Weighted clusters for the transverse-field Ising antiferromagnet on the J₁–J₂–J₃ square lattice, J = (1, 1, 0.5), h = 3.5

Spins 1/2 with Pauli matrices X, Y, Z sit on the infinite J₁–J₂–J₃ square lattice. Its 2D cell has one site (A), and A(1,0) is A shifted by (1,0) cells. Each cell's six bonds form three symmetry classes:
class 1, J₁ = 1: A–A(1,0), A–A(0,1) (first neighbours, making a connected net)
class 2, J₂ = 1: A–A(1,1), A–A(1,−1) (second neighbours, making separate nets)
class 3, J₃ = 0.5: A–A(2,0), A–A(0,2) (third neighbours, making separate nets)
H = Σ J ZᵢZⱼ − h Σ Xᵢ counts each bond once, with h = 3.5. Bound the ground-state energy per site, e.

Bounds are rounded outwards (lower ones down, upper ones up). Unless stated otherwise, gaps and percentages come from the printed numbers.

Let z₁, z₂, z₃ be the means of ⟨ZZ⟩ over each class and x that of ⟨X⟩ over the sites. Then e = 2z₁ + 2z₂ + z₃ − 3.5 x. A site's X term anticommutes with its half of its bonds, of norm 5. Their squares add, so e ≥ −√(3.5² + 5²) ≥ −6.1033.

Any state bounds e from above. These repeat a unit along the given cell vectors, perhaps with commuting or disjoint gates on top, so that interval arithmetic can evaluate them on the infinite lattice.
optimized unit | repeated by | e ≤
one unentangled spin | (1,0) (0,1) | −3.5 + 10⁻⁶
one spin with 6 commuting gates exp(−iθSᶻSᶻ), one a bond, in local axes | (1,0) (0,1) | −3.6949
one 16-site cluster | (4,0) (0,4) | −3.6433
one 16-site cluster joined by three 4-site gates | (4,0) (1,4) | −3.6816

For Anderson's cluster bound, spread one cell's total couplings, 2 for z₁, 2 for z₂, 1 for z₃ and −3.5 for x, over the matching terms in a cluster, to make an operator W. Averaged over its symmetry copies, ⟨W⟩ = e in the ground state, so e ≥ λ for its lowest eigenvalue λ. The weights can be tuned, and other terms added with weights that cancel over equivalent places, since neither changes that average. These are five of 38 clusters tried with tuned weights, each the best trade-off of bound and simplicity in its size range, except III, picked as a weaker contrast:
I, a tetrahedron with two of its 20 neighbours: A, A(1,0), A(0,−1), A(1,−1), A(−1,−1), A(0,−2)
II, a class-2 bond with six of its 16 neighbours: A, A(1,1), A(1,0), A(0,1), A(−1,0), A(0,−1), A(2,1), A(1,2)
III, a tetrahedron with four of its 21 neighbours: A, A(2,0), A(1,1), A(1,−1), A(0,1), A(0,−1), A(2,1), A(2,−1)
IV, a triangle with eight of its 20 neighbours: A, A(1,0), A(−1,0), A(0,1), A(0,−1), A(0,2), A(0,−2), A(1,1), A(1,−1), A(−1,1), A(−1,−1)
V, A with its twelve neighbours: A, A(1,0), A(−1,0), A(0,1), A(0,−1), A(1,1), A(1,−1), A(−1,1), A(−1,−1), A(2,0), A(−2,0), A(0,2), A(0,−2)

The table has certified lower bounds on e, with the number of free weights in brackets. The gap is from a row's best bound to the best trial state's energy, relative to that energy's magnitude, 3.6949.
cluster | sites | bonds by class | equal weights | tuned weights | added pair terms | added three-site terms | gap | seconds
I | 6 | 6+5+2 | −3.9833 | −3.9108 (8) | −3.8527 (18) | −3.8524 (60) | 4.3% | 0.3
II | 8 | 8+8+4 | −3.9074 | −3.8482 (6) | −3.7832 (14) | −3.7815 (49) | 2.3% | 0.9
III | 8 | 8+4+6 | −4.1537 | −3.9871 (2) | −3.9795 (4) | −3.9776 (11) | 7.7% | 0.3
IV | 11 | 14+12+8 | −3.8487 | −3.7881 (14) | −3.7609 (40) | not run | 1.8% | 3
V | 13 | 16+16+10 | −3.8313 | −3.7599 (9) | −3.7500 (27) | not run | 1.5% | 14
On V, tuned weights close 52% of the gap from −3.8313 and added pair terms 7.3%. The 6 sites of I beat the 8 of III by 0.1252.

Number the sites of V from 1 to 13. Each row's terms share its weight evenly.
for | terms | equal weight | mean in a ground state of that W | tuned weight
z₁ | 1–2, 1–3, 1–4, 1–5 | 0.5 | −0.075 | 1.25
z₁ | 2–6, 2–7, 3–8, 3–9, 4–6, 4–8, 5–7, 5–9 | 1 | −0.116 | 0.55
z₁ | 2–10, 3–11, 4–12, 5–13 | 0.5 | −0.124 | 0.2
z₂ | 1–6, 1–7, 1–8, 1–9 | 0.5 | −0.069 | 1.31
z₂ | 2–4, 2–5, 3–4, 3–5 | 0.5 | −0.122 | 0.31
z₂ | 6–10, 6–12, 7–10, 7–13, 8–11, 8–12, 9–11, 9–13 | 1 | −0.131 | 0.38
z₃ | 1–10, 1–11, 1–12, 1–13 | 0.4 | −0.109 | 0.65
z₃ | 2–3, 4–5 | 0.2 | −0.107 | 0.12
z₃ | 6–7, 6–8, 7–9, 8–9 | 0.4 | −0.096 | 0.23
x | 1 | −7/26 | 0.926 | −2.27
x | 2, 3, 4, 5 | −14/13 | 0.930 | −0.64
x | 6, 7, 8, 9 | −14/13 | 0.935 | −0.47
x | 10, 11, 12, 13 | −14/13 | 0.954 | −0.12
Equal weights let z₂ be −0.131 on 6–10 but −0.069 on the equivalent 1–6. Tuning gives these two terms the weights 0.048 and 0.33, and both means become −0.102 in a mixture of the tuned W's lowest states. With these rounded weights, interval Cholesky factorization proves W ≥ −3.7599, so e ≥ −3.7599.

That optimum still tells apart operators that the lattice makes equivalent. Added terms equalize the sets (a), (b) and (c) in turn, each the best of up to four tried, using four of the 18 further free weights.
set | added terms | mean just before its turn | weight
(a) | Y₁Y₁₀, Y₁Y₁₂, Y₁Y₁₁, Y₁Y₁₃ | 0.060 | −0.395
(a) | Y₂Y₃, Y₄Y₅ | 0.084 | 0.359
(a) | Y₆Y₇, Y₆Y₈, Y₇Y₉, Y₈Y₉ | 0.083 | 0.036
(b) | Y₃Y₆, Y₃Y₇, Y₄Y₇, Y₅Y₆, Y₂Y₈, Y₅Y₈, Y₂Y₉, Y₄Y₉ | −0.105 | −0.204
(b) | Y₃Y₁₂, Y₃Y₁₃, Y₄Y₁₀, Y₅Y₁₀, Y₄Y₁₁, Y₅Y₁₁, Y₂Y₁₂, Y₂Y₁₃ | −0.081 | 0.204
(c) | Y₇Y₈, Y₆Y₉ | −0.117 | −0.025
(c) | Y₁₁Y₁₂, Y₁₁Y₁₃, Y₁₀Y₁₂, Y₁₀Y₁₃ | −0.042 | 0.025
The 13 earlier weights are now 1.5, 0.397, 0.103, 1.222, 0.587, 0.191, 0.309, 0.515, 0.176, −2.373, −0.888, −0.15, −0.089. With this rounding, W ≥ −3.7523, so e ≥ −3.7523, a gain of 0.0076. With unrounded weights, the three steps bring 61%, 23% and 16% of the gain. The table's −3.7500 comes from a separate certificate, with all 27 free weights tuned to seven decimals.

The best lower bound is the table's entry for V with added pair terms, whose certificate isn't printed. So −3.7500 ≤ e ≤ −3.6949, which is 0.1949 to 0.2500 below the unentangled state's −3.5. Diagonalizing 16 sites with periods (3,2) (2,−4) gives an uncertified −3.6900, which the upper bound rules out for the infinite lattice.
uncertified mean | optimum of cluster V | best trial state | difference × coefficient in e
z₁ | −0.0864 | −0.0656 | 0.0416
z₂ | −0.1028 | −0.0800 | 0.0456
z₃ | −0.0612 | −0.0248 | 0.0364
x | 0.9458 | 0.9654 | −0.0686
The last column adds up to 0.0550, which differs from cluster V's gap of 0.0551 owing to rounding.

Retuning cluster IV, without added terms, at other values of h gives these bounds, beside its uncertified means:
h | e ≥ | z₁ | z₂ | z₃ | x
0.5 | −1.2609 | −0.16 | −0.18 | −0.27 | 0.61
1.5 | −1.9971 | −0.13 | −0.14 | −0.21 | 0.82
2.5 | −2.8656 | −0.11 | −0.12 | −0.16 | 0.90
4.5 | −4.7371 | −0.08 | −0.08 | −0.10 | 0.96
5.5 | −5.7010 | −0.07 | −0.07 | −0.09 | 0.97
7.5 | −7.6536 | −0.05 | −0.06 | −0.07 | 0.98
Used as a trial state at another h, the original ground state has energy e + (−x)(h − 3.5), which can't be below that row's bound. Since e ≤ −3.6949, h = 7.5 gives x ≤ (−7.6536 + 3.6949)/(−4) ≤ 0.990 and h = 1.5 gives x ≥ (−1.9971 + 3.6949)/2 ≥ 0.848.